A characteristic polynomial for the quantum Fredrickson–Andersen model on a triangle

The bonds ⟨ij⟩ are 1–2, 1–3, 2–3. Each site is 0 or 1 (excited, at energy δ), and at least one is excited. A site flips with amplitude −g times its number of excited neighbours. Enclose the lowest eigenvalue E₀ for
  (a) g = 3; δ = 4
  (b) g = 1; δ = 6

Bounds are rounded outwards (lower ones down, upper ones up). Percentages come from the rounded numbers as printed.

(a) No off-diagonal element is positive, so by Perron–Frobenius some ground state is nonnegative and has every symmetry. Up to the site permutations (1 2 3) and (1 2), the amplitudes (with their weights) are ψ₁ on 100 (3), ψ₂ on 110 (3), ψ₃ on 111 (1). The weight w counts the configurations that share an amplitude. H is symmetric for the squared norm Σ wψ², and ⟨H⟩ = Σ wψ(Hψ)/Σ wψ². On the amplitudes, H acts as
  (Hψ)₁ = 4ψ₁ − 6ψ₂
  (Hψ)₂ = −6ψ₁ + 8ψ₂ − 6ψ₃
  (Hψ)₃ = −18ψ₂ + 12ψ₃
The sums of the principal minors, size by size, are 4 + 8 + 12 = 24; −4 + 48 − 12 = 32; −480. So q(x) = det(x − H) = x³ − 24x² + 32x + 480.

Expand about a whole number just below the spectrum: q(−4 + u) = u³ − 36u² + 272u − 96. The roots u are real because H is Hermitian, and positive because the signs alternate. With cₖ the coefficient of uᵏ, Σ 1/u = −c₁/c₀ and Σ 1/u² = (c₁² − 2c₀c₂)/c₀², and each sum exceeds the term of the lowest root. Σ 1/u = 17/6 gives E₀ ≥ −3.6471 (Newton's step), and Σ 1/u² = (272² − 2·96·36)/96² gives E₀ ≥ −4 + 96/√67072 ≥ −3.6294. The quotient of the sums is a weighted mean of the roots, so E₀ ≤ −4 + 272·96/67072 ≤ −3.6106. The trial state ψ = (4, 5, 6) has Hψ = (−14, −20, −18) and ⟨H⟩ = (−168 − 300 − 108)/(48 + 75 + 36) = −192/53 ≤ −3.6226.

Hence −3.6294 ≤ E₀ ≤ −3.6226, a gap of 0.089% of the trial energy's depth below the best unsymmetrized configuration (at 4). Numerically (uncertified) E₀ ≈ −3.62903, so the upper bound has 95% of the slack.

(b) Now
  (Hψ)₁ = 6ψ₁ − 2ψ₂
  (Hψ)₂ = −2ψ₁ + 12ψ₂ − 2ψ₃
  (Hψ)₃ = −6ψ₂ + 18ψ₃
The minors add to 6 + 12 + 18 = 36; 68 + 108 + 204 = 380; 1152. So q(x) = x³ − 36x² + 380x − 1152.

Now q(5 + u) = u³ − 21u² + 95u − 27. Σ 1/u = 95/27 gives E₀ ≥ 5.2842, and Σ 1/u² = (95² − 2·27·21)/27² gives E₀ ≥ 5 + 27/√7891 ≥ 5.3039. Their quotient gives E₀ ≤ 5 + 95·27/7891 ≤ 5.3251. The trial state ψ = (6, 2, 1) has Hψ = (32, 10, 6) and ⟨H⟩ = (576 + 60 + 6)/(108 + 12 + 1) = 642/121 ≤ 5.3058.

Hence 5.3039 ≤ E₀ ≤ 5.3058, a gap of 0.27% of the trial energy's depth below the best unsymmetrized configuration (at 6). Numerically E₀ ≈ 5.30440, so the upper bound has 74% of the slack.